Lower bounds from spin-reflection positivity for a 12-site piece of the triangular lattice in the attractive Hubbard model

The sites, with one orbital each, lie on a triangular grid:

 1   2
   3   4   5   6
 7   8       9  10
      11  12

The 18 nearest-neighbour bonds are 1–2–3–4–5–6, 7–8, 9–10, 11–12, 1–3, 2–4, 3–7, 3–8, 4–8, 5–9, 6–9, 6–10, 8–11 and 9–12. The Hamiltonian is H = −t Σ hᵢⱼ + U Σ nᵢ↑nᵢ↓, where hᵢⱼ = Σσ (c†ᵢσ cⱼσ + h.c.) hops along a bond. Here t = 1 and U = −8, so energies are in units of t.

E(N) is the lowest energy of this finite lattice model with N electrons. We certify E(4) and its even neighbours.

Bounds are rounded outwards (lower ones down, upper ones up), unless marked ≈. Differences and percentages come from the printed numbers, and errors marked < are rounded up.

Every multiplet of 4 electrons has a state with two of each spin. Its amplitudes form a 66×66 matrix W, indexed by the up and down occupations a and b. H acts as L(W) = TW + WT + D∘W, where T is the one-body operator for two spinless fermions, ∘ multiplies entries and D(a, b) = −8a·b. So D is minus a Gram matrix.

Replacing a Hermitian W by |W| can't raise that term and changes no other, so some lowest state has W₀ ⪰ 0 (Lieb). If W ≻ 0 and L(W) ⪰ eW, then E(4) tr(W₀W) = tr(W₀L(W)) ≥ e tr(W₀W). This matrix form of Barta's bound needs only 66×66 factorizations for 4,356 amplitudes. The one-electron levels are −3.383, −2.677, −1.448, −0.810, −0.561, 0.231, 0.520, 1.110, 1.405, 1.551, 1.765 and 2.296. W = 1 has L(W) = 2T − 16, so the lowest two give e ≈ 2×(−6.060) − 16 = −28.120. The best determinant found gives −18.66501 and a converged Lanczos vector −19.93231. Errors below are measured from the latter, as shares of the correlation energy between the two, 1.26730.

The matrix exp(−βT) is a number-projected BCS state, and multiplying its entries by exp(−gD), a Gutzwiller factor, keeps it positive. With tr W² = 1 and δ = 10⁻⁷ added to the diagonal, the largest e and the Rayleigh quotient bracket E(4) (a dash is below −100):

β | g = 0 | g = 0.05 | g = 0.1 | g = 0.2 | g = 0.3
0.1 | [−24.2, −17.8] | [−25.3, −17.3] | [−26.1, −16.9] | [−27.2, −16.4] | [−27.7, −16.2]
0.2 | [−21.6, −18.8] | [−23.0, −18.3] | [−24.3, −17.7] | [−26.2, −16.8] | [−27.2, −16.4]
0.3 | [−27.1, −19.09] | [−21.4, −18.97] | [−22.9, −18.4] | [−25.2, −17.2] | [−26.7, −16.6]
0.5 | [−65, −18.3] | [−25.1, −19.28] | [−20.93, −19.24] | [−23.8, −18.0] | [−25.8, −17.0]
1 | [–, −16.4] | [−39, −18.4] | [−24.0, −19.53] | [−22.2, −19.01] | [−24.7, −17.6]
2 | [–, −15.6] | [−48, −17.7] | [−31, −19.25] | [−24.9, −19.30] | [−24.9, −17.9]

The best lower bound here, at β = 0.5 and g = 0.1, errs by 79%, and the best upper bound, at β = 1 and g = 0.1, by 32%. Lanczos vectors grown from W = 1 needn't be positive, so δ is tuned for their lower bounds.

steps | least eigenvalue of W | δ | E(4) ≥ | error | E(4) ≤ | error
4 | 0.02 | 0.1 | −21.32 | 109% | −19.278 | 52%
8 | −0.03 | 0.1 | −23.21 | 259% | −19.855 | 6.1%
12 | −0.009 | 0.1 | −23.71 | 298% | −19.9268 | 0.43%
16 | 10⁻⁴ | 0.001 | −20.87 | 74% | −19.93212 | 0.015%
24 | 6×10⁻⁴ | 3×10⁻⁵ | −19.987 | 4.3% | −19.93231 | <0.0008%

After 77 Lanczos steps, W's eigenvalues begin 0.743, 0.318, 0.266, 0.235 and 0.231. With δ = 10⁻⁹ it proves −19.93232 ≤ E(4) ≤ −19.93231, in 0.06 s. Other sectors go the same way.

N | size of W | free electrons | E(N) ≥ | E(N) ≤ | E(N) − E(N − 2)
2 | 12 | −6.766 | −10.2355 | −10.2354 | –
4 | 66 | −12.120 | −19.9324 | −19.9323 | [−9.6970, −9.6968]
6 | 220 | −15.016 | −28.6808 | −28.6807 | [−8.7485, −8.7483]
8 | 495 | −16.636 | −37.1497 | −37.1496 | [−8.4690, −8.4688]

So at N = 4 the next pair costs 0.9483 to 0.9487 more than the last, against 2.458 for free electrons.